Free energy of a mixed-spin Heisenberg cluster of seven sites

Quantum spins a, c, d, e, f, g of size 1/2 and b of size 1 have H = ΣJ S·S′ = a·b + b·c + b·f + b·g + 3 (a·e + a·g + c·d + d·e + e·f). With ħ and Boltzmann's constant 1, bound F = −T ln Z at T = 2.

Bounds are rounded outwards (lower ones down, upper ones up), and the gaps between them come from the printed numbers.

There are 2⁶ × 3 = 192 states. With X = S(S + 1) = 3/4 and 2, the means mₙ of Hⁿ over them are m₁ = 0, m₂ = ΣJ²XX′/3 = (4×(3/4)×2 + 5×9×(3/4)²)/3 = 167/16 and, with one triangle, abg, m₃ = (2/3)ΣΠ(JX) − ΣJ³XX′/6 = (2/3)(27/8) − (1311/16)/6 = −365/32. Exact integer traces give the next ones as 68637/256, −181025/256, 40251187/4096, −329669823/8192.

Adding angular momenta, b·(a + c + f + g) ≥ −3, 3 e·(a + f) ≥ −3, 3 a·g ≥ −9/4 and 3 d·(c + e) ≥ −3, so H ≥ −45/4. Parallel spins give the ceiling 23/4.

Z/192 is the mean over the spectrum of φ(x) = exp(−(1/2)x), whose derivatives alternate in sign. A Gauss, Radau or Lobatto rule replaces the spectrum by a few weighted nodes with the same first K moments. It fixes none, one or both of those two ends as nodes, and the others are the roots of an orthogonal polynomial. By Hermite's remainder it overestimates Z if it has a node at −45/4, and otherwise underestimates it.
K = 2: Radau gives (167/2192) φ(−45/4) + 0.9238 φ(167/180) ≈ 21.124 + 0.581, so F ≥ −16.671.
   Radau gives (529/696) φ(−167/92) + (167/696) φ(23/4) ≈ 1.8837 + 0.0135, so F ≤ −11.795.
K = 3: Lobatto gives 0.031453 φ(−45/4) + 0.7904 φ(−184/217) + 0.1781 φ(23/4) ≈ 8.721 + 1.208 + 0.010, so F ≥ −15.108.
   Gauss, from the roots of 2672x² + 2920x − 27889, gives 0.41662 φ(−3.8230) + 0.5834 φ(2.730) ≈ 2.8177 + 0.1490, so F ≤ −12.689.
K = 4: Radau, from the roots of 1109744x² − 477320x − 10014949, gives 0.011546 φ(−45/4) + 0.50795 φ(−2.7967) + 0.4805 φ(3.227) ≈ 3.201 + 2.056 + 0.096, so F ≥ −13.871.
   Radau, from the roots of 2512x² + 9768x − 13471, gives 0.2568 φ(−4.968) + 0.6418 φ(1.079) + 0.1014 φ(23/4) ≈ 3.079 + 0.374 + 0.006, so F ≤ −12.996.
K = 5: Lobatto, from the roots of x² + 2.5696x − 6.4810, gives 0.0047328 φ(−45/4) + 0.32660 φ(−4.1364) + 0.58343 φ(1.567) + 0.085234 φ(23/4) ≈ 1.312 + 2.584 + 0.267 + 0.005, so F ≥ −13.370.
   Gauss, from the roots of x³ + 2.011x² − 23.49x − 9.587, gives 0.1637 φ(−5.785) + 0.5563 φ(−0.3973) + 0.2800 φ(4.171) ≈ 2.953 + 0.679 + 0.035, so F ≤ −13.113.
K = 6: Radau, from the roots of x³ + 0.29639x² − 22.752x + 5.8895, gives 0.0021549 φ(−45/4) + 0.2221 φ(−5.041) + 0.5528 φ(0.2605) + 0.2229 φ(4.484) ≈ 0.597 + 2.762 + 0.485 + 0.024, so F ≥ −13.221.
   Radau, from the roots of x³ + 5.9119x² − 8.3219x − 30.505, gives 0.1007 φ(−6.469) + 0.40644 φ(−1.9105) + 0.4284 φ(2.468) + 0.06443 φ(23/4) ≈ 2.557 + 1.056 + 0.125 + 0.004, so F ≤ −13.154.

Twenty traces took 0.02 s. Gaps are relative to −T ln 192 − F, which is 2.65 at the last row's midpoint, and K = 11 is skipped.
K | F ≥ | F ≤ | gap
6 | −13.221 | −13.154 | 2.5%
7 | −13.175 | −13.162 | 0.49%
8 | −13.1673 | −13.1647 | 0.098%
9 | −13.16541 | −13.16507 | 0.013%
10 | −13.165207 | −13.165150 | 0.0022%
12 | −13.16515846 | −13.16515762 | 3.2×10⁻⁵%
For the lower bound at K = 6, the bond-by-bond floor −61/4 gives −13.309, and the floor −7.74 from a certified diagonalization gives −13.177.

The susceptibility has χT = tr M²e^(−H/T)/Z, with M = ΣSᶻ. The same rules bound that trace, on the spectrum weighted by M², and it is divided by the opposite bound on Z. The mean of M² over all states is ΣX/3 = 13/6, that of M²H is (2/9)ΣJXX′ = 77/24, and higher powers of H give 2443/96, 25697/384, 927457/1536, 10386317/6144. With K = 12:
T | F ≥ | F ≤ | χT ≥ | χT ≤
8 | −42.737 | −42.736 | 1.790 | 1.791
4 | −22.403 | −22.402 | 1.473 | 1.474
2 | −13.166 | −13.165 | 1.027 | 1.028
1 | −9.611 | −9.609 | 0.643 | 0.646
1/2 | −8.56 | −8.42 | 0.37 | 0.77